Boundary terms in a cluster bound for the Hubbard model on a chain with four-rings, hexagons and five sites per cell at n = 1

Spin-½ electrons move on an infinite one-dimensional lattice with sites A, B, C, D and E in each cell. Each cell's bonds, with the far end's cell offset in brackets, are of four types:
  α: A–D, A–E
  β: B–D, B–E, C–D, C–E
  γ: A–A(1)
  δ: C–B(1)
Coordination numbers are 4 for A, and 3 for B, C, D and E.

  H = −Σ_bonds t T_ij + Σ_sites (U/2) q_i²,

with T_ij = Σ_σ (c†_iσ c_jσ + h.c.) and q_i = n_i − 1. Here t = 1 and U = 5. There is n = 1 electron per site, and e is the ground-state energy per site.

Take the cluster A0 C0 D0 E0 A1 B1, with sites numbered 1 to 6 in that order. Sites are named by position, so B1 is site B of cell 1. Which equalities between the means of equivalent operators raise its lower bound on e most, starting from equal weights?

Bounds are rounded outwards (lower ones down, upper ones up). Gaps and percentages come from the printed numbers.

Averaging a ground state over the lattice's symmetries keeps its energy and gives equivalent terms equal means. The equivalent sites are B ~ C and D ~ E. So if a cluster operator h has the same total coefficient, for each type of term, as one cell of H, then 5e = ⟨h⟩, which is at least the lowest level λ of h over all sectors of particle number and Sᶻ. Particle–hole symmetry makes a chemical potential unnecessary. A cluster's means refer to the lowest state of h, or to a mixture if there are several. The cluster has the bonds α 13 14, β 23 24, γ 15, δ 26. Equal weights give
  h = −(T_13 + T_14 + T_15 + T_26) − 2(T_23 + T_24) + 1.25(q_1² + q_5²) + 2.5(q_2² + q_3² + q_4² + q_6²),
and e ≥ −1.0080. The largest sector has 400 states. Some of the means that should agree are (uncertified)
  q_1² 0.276, q_5² 0.237;
  q_2² 0.312, q_6² 0.047.

Upper bounds come from trial states. Uncorrelated sites, filled at random so as to minimize just the on-site terms, have energy 0. A Hartree–Fock state in a doubled cell (local spins up to 0.41, hardly any net spin) gives e ≤ −0.5626. Matrix-product states of bond dimension 16, 40 and 100 give e ≤ −0.6027, −0.6294 and −0.6359. A gap is the distance from a lower bound to −0.6359, relative to the energy 0.6359 gained over the uncorrelated sites.

If operators F and G are equivalent in the lattice, a multiple of F − G may be added to h, and the best one forces ⟨F⟩ = ⟨G⟩. Below, operators are averaged over the permutations generated by (3 4). We write S_i for the spin at i, X_ij = Σ_σ (c†_iσ c_jσ + h.c.)(n_i,−σ − ½), S_ij = ½ c†_i σ c_j + h.c. (σ being the Pauli matrices) and R_kij = c†_k↑ c†_k↓ (c_i↓ c_j↑ + c_j↓ c_i↑) + h.c. For the five types of operator whose means disagree most, among simple ones on up to three orbitals, imposing just the most violated relation gives
  q_2² T_15 − q_6² T_15, with mean 0.431: e ≥ −0.9235;
  T_16 − T_25, with mean 0.331: e ≥ −1.0013;
  q_2² − q_6², with mean 0.265: e ≥ −0.9070;
  S_5·S_12 − S_1·S_56, with mean 0.228: e ≥ −0.9944;
  q_5² T_16 − q_1² T_25, with mean 0.178: e ≥ −0.9915.
Each step below makes such trials and keeps the best, reoptimizing all coefficients. An arrow is a translation, and ~ another symmetry.
step | F | G | their sites | ⟨F⟩, ⟨G⟩ before | both after | lower bound | its rise as a share of the starting gap
1 | q_2² | q_6² | C0 ~ B1 | 0.312, 0.047 | 0.243 | −0.9070 | 27%
2 | X_21 | X_65 | C0 A0 ~ B1 A1 | 0.019, −0.105 | 0.004 | −0.9006 | 1.7%
3 | X_12 | X_56 | A0 C0 ~ A1 B1 | 0.072, −0.007 | 0.056 | −0.8956 | 1.3%
4 | S_5·S_12 | S_1·S_56 | A1 A0 C0 ~ A0 A1 B1 | 0.190, 0.137 | 0.169 | −0.8948 | 0.2%
5 | q_1² | q_5² | A0 → A1 | 0.278, 0.272 | 0.275 | −0.8947 | 0.03%
6 | R_156 | R_512 | A0 A1 B1 ~ A1 A0 C0 | −0.091, −0.102 | −0.098 | −0.8946 | 0.03%

Steps 2, 3, 4 and 6 bring in operators that h did not contain. Rounded to three decimals, the final certificate adds to h
  2.228(q_2² − q_6²) + 0.492(X_21 − X_65) + 0.37(X_12 − X_56) + 0.063(S_5·S_12 − S_1·S_56) + 0.393(q_1² − q_5²) + 0.108(R_156 − R_512).
With 0, 1, 2, … electrons the lowest levels are about 12.50, 5.49, 0.62, −1.48, −3.24, −4.472, −4.473, −4.472, −3.24, −1.48, 0.62, 5.49, 12.50. The proved minimum gives e ≥ −4.4727/5 ≥ −0.8946.

Optimizing the weights of H's terms imposes 2 relations and gives −0.9015. Whole families, with P_ij = c†_i↑ c†_i↓ c_j↓ c_j↑ + h.c. and Y_ij = Σ_σ (c†_iσ c_jσ + h.c.)(n_i,−σ − n_j,−σ)², add to that:
family | more relations | lower bound | share of that gap closed
+ X_ij | 2 | −0.8953 | 2.3%
+ q_k² S_i·S_j | 6 | −0.8962 | 2.0%
+ S_i·S_j | 2 | −0.8974 | 1.5%
+ P_ij | 2 | −0.8993 | 0.8%
+ q_i q_j | 2 | −0.8996 | 0.7%
+ q_k² T_ij | 4 | −0.8998 | 0.6%
+ S_k·S_ij | 2 | −0.9001 | 0.5%
+ q_i² q_j² | 2 | −0.9003 | 0.5%
+ R_kij | 2 | −0.9004 | 0.4%
+ q_k T_ij | 2 | −0.9009 | 0.2%
+ the families on up to two orbitals together | 12 | −0.8944 | 2.7%
+ the families on up to three orbitals together | 28 | −0.8940 | 2.8%
The first eight families' largest mismatches at the optimized weights are X_21 0.013 against X_65 −0.120; q_5² S_1·S_6 0.003 against q_1² S_2·S_5 −0.017; S_5·S_6 0.066 against S_1·S_2 0.043; P_12 −0.005 against P_56 −0.035; q_1 q_2 −0.005 against q_5 q_6 −0.035; q_6² T_25 −0.057 against q_2² T_16 −0.096; S_2·S_56 0.101 against S_6·S_12 0.064; q_5² q_6² 0.083 against q_1² q_2² 0.068.
The families Y_ij and T_ij, with two relations in all, gain next to nothing alone and have no row. The last row took 0.6 s from a warm start, and the six chosen relations reach 99.5% of its gain over their starting point.

The gap 0.2581 of the best bound splits among the terms of H by the difference of their uncertified means:
term | coefficient per site | mean in the bound | in the best trial state | part of the gap
q_i² on A | 0.5 | 0.276 | 0.222 | −0.027
q_i² on B and C | 1 | 0.251 | 0.179 | −0.072
q_i² on D and E | 1 | 0.168 | 0.153 | −0.015
T_ij on α bonds | −0.4 | 0.448 | 0.644 | −0.078
T_ij on β bonds | −0.8 | 1.014 | 0.618 | 0.317
T_ij on γ bonds | −0.2 | 1.575 | 0.714 | 0.172
T_ij on δ bonds | −0.2 | 0.725 | 0.921 | −0.039

Result: −0.8940 ≤ e ≤ −0.6359, a gap of 41%. The lower bound comes from adding the families on up to three orbitals together, by a separate certificate that is not shown. The best mean-field energy found, −0.5626, is too high by 0.0733 to 0.3314.